Li₃H⁹⁺ as a kite: a lower bound from the local energy of a combination of Slater functions

An electron moves around these fixed nuclei, with positions (x, y, z) in bohr:
  1: charge 1 at (1.66, 0, 0)
  2: charge 3 at (−0.5, 0, 0)
  3: charge 3 at (0.22, 0.72, 0)
  4: charge 3 at (0.22, −0.72, 0)
E is the ground-state energy. In atomic units, without the constant repulsion between the nuclei, H = −∇²/2 + V, where V is the sum over the nuclei of −(charge)/(distance from the nucleus). Write Δ for ∇².
A variational calculation with many Gaussians gives E ≈ −11.629 (computed). The task is to prove a lower bound without a basis set.

Terms that are alike share a coefficient, and are written as sums:
  Σ is over all the nuclei
  Σ_B is over nucleus 2
  Σ_C is over nuclei 3 and 4
  Σ_K is over the pairs (2, 3) and (2, 4), 1.0 apart
  Σ_M is over the pairs (1, 3) and (1, 4), 1.6 apart
  Σ_N is over the pair (1, 2), 2.2 apart
  Σ_T is over the triple (2, 3, 4)
  Σ_U is over the triple (1, 3, 4)
Inside a sum, a, b and d are the electron's distances from the first, second and third nucleus. So |∇a| = 1 and Δa = 2/a, and c = ∇a·∇b is the cosine of the angle between the directions to the two nuclei. Also r² = x² + y² + z².

For a positive function P, which may have cusps but no kink across a surface, the local energy of φ = P is
  W = Hφ/φ = V − ΔP/(2P).
For any state ψ, integration by parts gives ⟨ψ|H − W|ψ⟩ = ∫|∇ψ − ψ∇φ/φ|²/2 ≥ 0, so E ≥ inf W (Barta's inequality). If P is a linear combination of fixed functions, W ≥ a given bound is one linear constraint on the coefficients for each point, so the best bound comes from linear programs, and needs no integrals. Only a few constraints are active. Adding a multiple of f to P changes W at the rate ((V − W)f − Δf/2)/P. The sum of these rates, weighted by the active constraints' Lagrange multipliers, is the rate at which the best bound starts to change, so it gives the coefficient's sign. The exception is an f that outgrows P far away, as a negative coefficient would then make P negative. Limits are for ε → 0⁺. Where W diverges, the constraint is that its leading coefficient is not negative, and the rates are those of that coefficient. The rates use the printed coefficients. Multipliers and optimized values are only computed. The multipliers add up to 1, apart from those where W diverges, and negligible ones are left out. “Proved” means that P > 0 and W ≥ the bound were verified for all configurations by interval arithmetic on boxes, with 1/r as a coordinate far away, and with each pole bounded through its coefficient. Proved bounds are rounded down, and the gaps and their percentages come from the bounds and E as printed.

Far away, W tends to −k²/2 if P falls off as exp(−kr), so the bound can only approach E if k ≤ √(−2E) ≈ 4.82. Start with equal orbitals on all the nuclei, P = Σ(exp(−4.1a)). At a nucleus, W has a pole with coefficient 4.1/P minus the charge. For one nucleus of each kind:
  nucleus 1: P ≈ 1.003, coefficient 3.088
  nucleus 2: P ≈ 1.031, coefficient 0.977
  nucleus 3: P ≈ 1.019, coefficient 1.024
No pole is negative, and E ≥ −16.2 is proved, which leaves a gap of 4.6 to the computed E. W is lowest at (0.1, 0, 0), 0.60 from nucleus 2, which is constraint (1).

Each new term comes from a scan of simple ones, with exponents and constants sized from the variational calculation. Every candidate in turn is added, with all the coefficients roughly optimized, and is set aside if that fails or makes them very large. One of the rest is picked by how close its bound comes to the computed E, with a penalty for a long formula. The other candidates shown are sampled afterwards, favouring those that gain, but leaving out any that beat it or nearly tie. Pairs of the candidates shown are tried too, though some may be skipped. A pair is kept only if it looks clearly better than those tried that include the term picked and have no tiny coefficient. The search also tries dropping a term that it added earlier. These tries are reported only when they are adopted.

Round 1. About 140 candidates are tried for a term βf, including these:
  f = Σ_T((a + b + d) exp(−1.4a − 1.4b − 1.4d)).
  f = Σ_K((a + b) exp(−2.05a − 2.05b)), Δf = Σ_K((2/a − 4.1(a + b)/a + 2/b − 4.1(a + b)/b − 8.2(1 + c) + 8.405(1 + c)(a + b)) exp(−2.05a − 2.05b)). It outgrows P far away, so β ≥ 0.
  f = Σ_B(a² exp(−4.1a)), Δf = Σ_B((6 − 24.6a + 16.81a²) exp(−4.1a)). It outgrows P far away, so β ≥ 0.
  f = Σ_B(exp(−4.1a)/(1 + a)), Δf = Σ_B((−8.2/(a(1 + a)) + 16.81/(1 + a) − 2/(a(1 + a)²) + 8.2/(1 + a)² + 2/(1 + a)³) exp(−4.1a)).
  f = Σ_T(exp(−1.4a − 1.4b − 1.4d)).
With all the coefficients optimized again:
  f | rate at (1) | best β | bound
  Σ_T((a + b + d) exp(−1.4a − 1.4b − 1.4d)) | 3.8 | 2.4 | −13.5
  Σ_K((a + b) exp(−2.05a − 2.05b)) | 4.9 | 1.7 | −13.5
  Σ_B(a² exp(−4.1a)) | 0.99 | 2.2 | −14.7
  Σ_B(exp(−4.1a)/(1 + a)) | −0.35 | −0.48 | −15.9
  Σ_T(exp(−1.4a − 1.4b − 1.4d)) | 2.4 | 8.1 | −12.5
Keep Σ_T(exp(−1.4a − 1.4b − 1.4d)), so that P = Σ(exp(−4.1a)) + β Σ_T(exp(−1.4a − 1.4b − 1.4d)).
With β = 8, E ≥ −12.49 is proved, which leaves a gap of 0.86.
At the optimum, the active constraints are:
  (1) (−0.51, 0.31, 0), 0.31 from nucleus 2: multiplier 0.87
  (2) (−0.32, 0.69, 0), 0.54 from nucleus 3: multiplier 0.13

Round 2. About 140 candidates are tried for a term γf, including these:
  f = Σ_N(ab exp(−3a − 3b)), Δf = Σ_N((2a/b + 2b/a − 6a(2 + c) − 6b(2 + c) + 2c + 18ab(1 + c)) exp(−3a − 3b)).
  f = Σ_U((a + b + d) exp(−1.4a − 1.4b − 1.4d)).
  f = z² exp(−4.1√(0.2 + r²))/(0.2 + r²), Δf = (2/(0.2 + r²) − 28.7z²/((0.2 + r²)√(0.2 + r²)) − 14z²/(0.2 + r²)² + 16.81r²z²/(0.2 + r²)² + 20.5r²z²/((0.2 + r²)²√(0.2 + r²)) + 8r²z²/(0.2 + r²)³) exp(−4.1√(0.2 + r²)).
  f = exp(−6√(0.5 + r²)), Δf = (36r²/(0.5 + r²) + 6r²/((0.5 + r²)√(0.5 + r²)) − 18/√(0.5 + r²)) exp(−6√(0.5 + r²)).
  f = x exp(−6√(0.5 + r²)), Δf = (36r²x/(0.5 + r²) + 6r²x/((0.5 + r²)√(0.5 + r²)) − 30x/√(0.5 + r²)) exp(−6√(0.5 + r²)).
  f = Σ_M(exp(−4.1a − 2.05b)), Δf = Σ_M((−8.2/a − 4.1/b + 4.2025(5 + 4c)) exp(−4.1a − 2.05b)).
With all the coefficients optimized again:
  f | rates at (1), (2) | weighted sum | best γ | bound
  Σ_N(ab exp(−3a − 3b)) | −0.00066, 0.000022 | −0.00057 | no gain (meaning under about 1% of what is left to gain)
  Σ_U((a + b + d) exp(−1.4a − 1.4b − 1.4d)) | −0.086, −0.023 | −0.078 | no gain
  z² exp(−4.1√(0.2 + r²))/(0.2 + r²) | −0.14, −0.10 | −0.13 | −0.76 | −12.38
  exp(−6√(0.5 + r²)) | −0.018, −0.013 | −0.017 | −11 | −12.31
  x exp(−6√(0.5 + r²)) | −0.013, −0.0066 | −0.012 | −4.0 | −12.44
  Σ_M(exp(−4.1a − 2.05b)) | −0.00088, −0.0026 | −0.0011 | no gain
Keep exp(−6√(0.5 + r²)), so that P = Σ(exp(−4.1a)) + β Σ_T(exp(−1.4a − 1.4b − 1.4d)) + γ exp(−6√(0.5 + r²)).
With γ = −10 and β = 9.4, E ≥ −12.32 is proved, which leaves a gap of 0.69.
At the optimum, the active constraints are:
  (1) (−0.53, 0.31, 0), 0.31 from nucleus 2: multiplier 0.93
  (2) (0.05, 0, 0), 0.55 from nucleus 2: multiplier 0.07

Round 3. About 140 candidates are tried for a term δf, including these:
  f = Σ_N(a² exp(−4.1b)), Δf = Σ_N((6 − 8.2a²/b + 16.81a² − 16.4ac) exp(−4.1b)). It outgrows P far away, so δ ≥ 0.
  f = Σ_M(a² exp(−4.1b)), Δf = Σ_M((6 − 8.2a²/b + 16.81a² − 16.4ac) exp(−4.1b)). It outgrows P far away, so δ ≥ 0.
  f = Σ_K((a + b)² exp(−2.05a − 2.05b)), Δf = Σ_K((4(a + b)/a − 4.1(a + b)²/a + 4(a + b)/b − 4.1(a + b)²/b + 4(1 + c) − 16.4(1 + c)(a + b) + 8.405(1 + c)(a + b)²) exp(−2.05a − 2.05b)). It outgrows P far away, so δ ≥ 0.
  f = Σ_N(exp(−4.1b)/(1 + a)), Δf = Σ_N((−8.2/(b(1 + a)) + 16.81/(1 + a) − 2/(a(1 + a)²) + 8.2c/(1 + a)² + 2/(1 + a)³) exp(−4.1b)).
  f = Σ_B(a exp(−4.1a)), Δf = Σ_B((2/a − 16.4 + 16.81a) exp(−4.1a)). It outgrows P far away, so δ ≥ 0.
  f = Σ_K(exp(−3.28a − 0.82b)), Δf = Σ_K((−6.56/a − 1.64/b + 0.6724(17 + 8c)) exp(−3.28a − 0.82b)).
With all the coefficients optimized again:
  f | rates at (1), (2) | weighted sum | best δ | bound
  Σ_N(a² exp(−4.1b)) | 3.2, −4.1 | 2.7 | 0.072 | −12.23
  Σ_M(a² exp(−4.1b)) | −1.5, −1.9 | −1.5 | no gain
  Σ_K((a + b)² exp(−2.05a − 2.05b)) | −0.31, 0.17 | −0.28 | no gain
  Σ_N(exp(−4.1b)/(1 + a)) | 0.13, −0.077 | 0.12 | 1.2 | −12.23
  Σ_B(a exp(−4.1a)) | 0.59, 0.13 | 0.56 | 0.20 | −12.23
  Σ_K(exp(−3.28a − 0.82b)) | 0.86, 0.029 | 0.80 | 0.27 | −12.19
Keep Σ_K(exp(−3.28a − 0.82b)), so that P = Σ(exp(−4.1a)) + β Σ_T(exp(−1.4a − 1.4b − 1.4d)) + γ exp(−6√(0.5 + r²)) + δ Σ_K(exp(−3.28a − 0.82b)).
With δ = 0.3, γ = −13 and β = 11.6, E ≥ −12.21 is proved, which leaves a gap of 0.58.
At the optimum, the active constraints are:
  (1) (−0.2, 0.8, 0), 0.43 from nucleus 3: multiplier 0.69
  (2) (−0.62, 0.21, 0), 0.24 from nucleus 2: multiplier 0.23
  (3) (0.07, 0, 0), 0.57 from nucleus 2: multiplier 0.08

Round 4. So far k = 4.1. Try other values in P = Σ(exp(−ka)) + β Σ_T(exp(−ka/3 − kb/3 − kd/3)) + γ exp(−6√(0.5 + r²)) + δ Σ_K(exp(−0.8ka − 0.2kb)), with k/3 rounded up to two digits, optimizing the coefficients for each:
  k = 3.4: −13.31
  k = 3.8: −12.24
  k = 4.1: −12.19
  k = 4.5: −12.89
  k = 4.8: −13.74
So k stays at 4.1.

Round 5. About 130 candidates are tried for a term ηf, including these:
  f = Σ_C(a exp(−4.1a)), Δf = Σ_C((2/a − 16.4 + 16.81a) exp(−4.1a)). It outgrows P far away, so η ≥ 0.
  f = Σ_N(a² exp(−4.1b)). It outgrows P far away, so η ≥ 0.
  f = Σ_K(a exp(−4.1b)), Δf = Σ_K((2/a − 8.2a/b + 16.81a − 8.2c) exp(−4.1b)). It outgrows P far away, so η ≥ 0.
  f = Σ_M(b exp(−4.1a)), Δf = Σ_M((2/b − 8.2b/a + 16.81b − 8.2c) exp(−4.1a)). It outgrows P far away, so η ≥ 0.
With all the coefficients optimized again:
  f | rates at (1), (2), (3) | weighted sum | best η | bound
  Σ_C(a exp(−4.1a)) | 0.79, −0.23, −0.094 | 0.48 | 0.51 | −12.04
  Σ_N(a² exp(−4.1b)) | −1.4, 9.2, −3.1 | 0.90 | 0.019 | −12.19
  Σ_K(a exp(−4.1b)) | −0.63, −0.17, −0.71 | −0.53 | no gain
  Σ_M(b exp(−4.1a)) | −0.0064, −0.0024, −0.025 | −0.0070 | no gain
Keep Σ_C(a exp(−4.1a)), so that P = Σ(exp(−4.1a)) + β Σ_T(exp(−1.4a − 1.4b − 1.4d)) + γ exp(−6√(0.5 + r²)) + δ Σ_K(exp(−3.28a − 0.82b)) + η Σ_C(a exp(−4.1a)).
With η = 0.5, δ = 0.67, γ = −9.6 and β = 10.16, E ≥ −12.05 is proved, which leaves a gap of 0.42.

So far, P = Σ(exp(−4.1a)) + 10.16 Σ_T(exp(−1.4a − 1.4b − 1.4d)) − 9.6 exp(−6√(0.5 + r²)) + 0.67 Σ_K(exp(−3.28a − 0.82b)) + 0.5 Σ_C(a exp(−4.1a))
gives E ≥ −12.05. The gap is 3.6% of the binding energy, −E.

The search went further. Those steps are left out, as each gained little or was not proved, but they did lead to a better bound. The best one proved is E ≥ −12, which leaves a gap of 0.37, and comes from
  P = Σ(exp(−4.1a)) + 10.1 Σ_T(exp(−1.4a − 1.4b − 1.4d)) − 10 exp(−6√(0.5 + r²)) + 0.67 Σ_K(exp(−3.28a − 0.82b)) + 0.5 Σ_C(a exp(−4.1a)) − 9z² exp(−6√(0.5 + r²)).